Random isotopes in a harmonic face-centred cubic lattice: the zero-point energy

Atoms of mass 1 on an infinite face-centred cubic lattice move in three dimensions. A spring along the unit vector d costs ½K(d·(x_i − x_j))², with K = 1 to first neighbours (6 springs per atom). Independently, with probability 1/4, each atom has its mass multiplied by 9.
Bound the quantum ground-state energy per atom, e, with ħ = 1.

Bounds and ranges, including those in percent, are rounded outwards (lower ends down, upper ends up). Gaps and other percentages come from the printed bounds.

Let ξ = 1 or 1/9 be the factor on an atom's inverse mass, so that ξ_k = ⟨ξᵏ⟩ = 7/9, 61/81, 547/729, 4921/6561, 44287/59049. With D the force-constant matrix in mass-weighted coordinates, e = ½ tr √D per atom. This is 2.89205 to 2.89263 if every ξ = 1, and 0.96401 to 0.96421 if every ξ = 1/9. It is jointly concave in the ξ's and, as a trace norm, jointly convex in their square roots. By Jensen's inequality, the uniform crystal with ξ = 7/9 gives e ≤ 2.5511, and that with ξ = 25/36 = ⟨√ξ⟩² gives e ≥ 2.4100. The latter is also the energy of two pure domains, up to rounding.

At most μ₀ = 3 modes per atom can have ω > 0. The moments μ_k = tr Dᵏ per atom are sums over closed walks on the atoms. Staying has the matrix weight Σ K ddᵀ/m, and stepping along a spring −K ddᵀ/m. Using one atom j times brings a factor ξ_j:
μ₁ = 12ξ₁ = 28/3
μ₂ = 48ξ₂ + 12ξ₁² = 1172/27
μ₃ = 192ξ₃ + 144ξ₁ξ₂ + 6ξ₁³ = 18730/81
μ₄ = 768ξ₄ + 768ξ₁ξ₃ + 396ξ₂² + 168ξ₁²ξ₂ + 9ξ₁⁴ = 2905759/2187
μ₅ = 3072ξ₅ + 3840ξ₁ξ₄ + 4080ξ₂ξ₃ + 1200ξ₁²ξ₃ + 1230ξ₁ξ₂² + 240ξ₁³ξ₂ − 15ξ₁⁵ ≈ 8017.652

Now 2e sums ω over the modes, and μ_k sums ω²ᵏ. By Hölder's inequality, e ≤ ½√(μ₀μ₁) ≤ 2.6458 and e ≥ ½√(μ₁³/μ₂) ≥ 2.1639. Polynomials that are nonnegative for ω ≥ 0 and have no odd power beyond ω, summed over the modes, do better:
(ω − 1)²(ω − 2.5)²(ω² + 7ω + 14.75) = ω⁶ − 17ω⁴ + 138.1875ω² − 214.375ω + 92.1875 ≥ 0, so 428.75e ≤ 92.1875μ₀ + 138.1875μ₁ − 17μ₂ + μ₃, or e ≤ 2.4715.
ω(ω − 1.5)²(ω − 2.5)²(316ω³ + 2528ω² + 7201ω + 7680) = 316ω⁸ − 5597ω⁶ + 36387.25ω⁴ − 129135.9375ω² + 108000ω ≥ 0, so 216000e ≥ 129135.9375μ₁ − 36387.25μ₂ + 5597μ₃ − 316μ₄, or e ≥ 2.3155.

Such polynomials with n double roots need the moments up to μ_2n, and the best roots are Gauss nodes. The moments are exact, from an expansion in the fluctuations of ξ with the listed number of terms.
n | μ_2n/μ_(2n−1) | terms | e ≥ | e ≤ | gap/upper bound | seconds from n − 1 to n
2 | 5.75 | 3756 | 2.317 | 2.467 | 6.1% | 0.02
3 | 6.24 | 48852 | 2.364 | 2.430 | 2.7% | 0.2
4 | 6.50 | 590484 | 2.3931 | 2.4219 | 1.2% | 3
The moments haven't caught up with the lower bound from uniform crystals, and 2.4100 ≤ e ≤ 2.4219.

The random mixture lies at most 0.50% above two pure domains. At other probabilities, with n = 3 or the domains for the lower bound:
probability | μ₁ | μ₂ | e ≥ | e ≤ | excess over domains
0.1 | 164/15 | 35924/675 | 2.6992 (domains) | 2.7129 | at most 0.51%
0.5 | 20/3 | 28 | 1.9280 (domains) | 1.9494 | at most 1.2%
0.75 | 4 | 124/9 | 1.4460 (domains) | 1.4653 | at most 1.4%
0.9 | 2.4 | 436/75 | 1.1568 (domains) | 1.1730 | at most 1.4%